A polyomino of 13 squares in the magnetic field B = 1.5

· ■ · · ·
· ■ ■ ■ ■
■ ■ ■ ■ ·
■ ■ ■ ■ ·

These unit squares have the origin at the picture's lower left corner. Bound the lowest eigenvalue λ₁ of the continuum (−i∇ − A)², with curl A = B and hard walls.

Bounds, including that on |A|, are rounded outwards (lower ones down, upper ones up). Percentages come from the printed bounds.

The flux is 1.5×13/2π = 3.10 quanta. Take A = B(−0.6y + 1.1, 0.4x − 0.8).

hull corner | A/B | squared
(0, 0) | (1.1, −0.8) | 1.85
(4, 0) | (1.1, 0.8) | 1.85
(5, 2) | (−0.1, 1.2) | 1.45
(5, 3) | (−0.7, 1.2) | 1.93
(2, 4) | (−1.3, 0) | 1.69
(1, 4) | (−1.3, −0.4) | 1.85
(0, 2) | (−0.1, −0.8) | 0.65

So |A| ≤ 1.39B, and by the triangle inequality no √λₙ moves faster than 1.39 per unit of B. If the bound so carried for level n exceeds Ritz value n − 1, Lehmann–Goerisch restores tight lower bounds below n. Each step thus spends at least one level. At B = 0, where Lehmann–Goerisch starts the chain from Liu's bound on a higher level, 1.9138 ≤ λ₁ ≤ 1.9140. Each row carries one bound to the next field, checks it against the Ritz value below it, and encloses λ₁ there.

at the old B | new B | carried bound | Ritz | λ₁
λ₂₂ ≥ 27.97 | 0.1 | (√27.97 − 0.139)² ≥ 26.51 | λ₂₁ ≤ 26.24 | 1.915 to 1.916
λ₂₁ ≥ 26.07 | 0.15 | (√26.07 − 0.0695)² ≥ 25.36 | λ₂₀ ≤ 25.13 | 1.917 to 1.918
λ₁₉ ≥ 24.58 | 0.17 | (√24.58 − 0.0278)² ≥ 24.30 | λ₁₈ ≤ 24.13 | 1.918 to 1.919
λ₁₈ ≥ 23.90 | 0.36 | (√23.90 − 0.2641)² ≥ 21.38 | λ₁₇ ≤ 21.26 | 1.935 to 1.936
λ₁₇ ≥ 21.11 | 0.38 | (√21.11 − 0.0278)² ≥ 20.85 | λ₁₆ ≤ 20.74 | 1.937 to 1.938
λ₁₆ ≥ 20.62 | 0.5 | (√20.62 − 0.1668)² ≥ 19.13 | λ₁₅ ≤ 19.04 | 1.954 to 1.955
λ₁₄ ≥ 18.71 | 0.58 | (√18.71 − 0.1112)² ≥ 17.76 | λ₁₃ ≤ 17.61 | 1.968 to 1.970
λ₁₃ ≥ 17.56 | 0.68 | (√17.56 − 0.139)² ≥ 16.41 | λ₁₂ ≤ 16.25 | 1.989 to 1.990
λ₁₂ ≥ 16.20 | 0.78 | (√16.20 − 0.139)² ≥ 15.10 | λ₁₁ ≤ 14.95 | 2.013 to 2.014
λ₁₁ ≥ 14.93 | 0.86 | (√14.93 − 0.1112)² ≥ 14.08 | λ₁₀ ≤ 13.94 | 2.034 to 2.035
λ₁₀ ≥ 13.88 | 0.99 | (√13.88 − 0.1807)² ≥ 12.56 | λ₉ ≤ 12.50 | 2.072 to 2.074
λ₉ ≥ 12.40 | 1.05 | (√12.40 − 0.0834)² ≥ 11.81 | λ₈ ≤ 11.69 | 2.092 to 2.093
λ₈ ≥ 11.66 | 1.1 | (√11.66 − 0.0695)² ≥ 11.19 | λ₇ ≤ 11.02 | 2.109 to 2.110
λ₇ ≥ 10.96 | 1.23 | (√10.96 − 0.1807)² ≥ 9.796 | λ₆ ≤ 9.694 | 2.157 to 2.158
λ₆ ≥ 9.607 | 1.42 | (√9.607 − 0.2641)² ≥ 8.039 | λ₅ ≤ 8.000 | 2.236 to 2.237
λ₅ ≥ 7.960 | 1.5 | (√7.960 − 0.1112)² ≥ 7.344 | λ₄ ≤ 6.784 | 2.27322 to 2.27336

After 16 steps with 1476 quintic functions (3.8 s), 2.27322 ≤ λ₁ ≤ 2.27336, a width of 0.039% of the magnetic shift, which is about 2.27336 − 1.9138 = 0.35956. Also 3.705 ≤ λ₂ ≤ 3.707 and 5.502 ≤ λ₃ ≤ 5.503. The Landau bound λ₁ ≥ B reaches 66% of λ₁, and the diamagnetic bound, which is the field-free 1.9138, reaches 84%. Uncertified, the field-free state has the position covariance C ≈ [0.435, 0.049; 0.049, 0.301], so its shift B² det C/tr C ≈ 0.393 in the best linear gauge is 1.09 times the true one.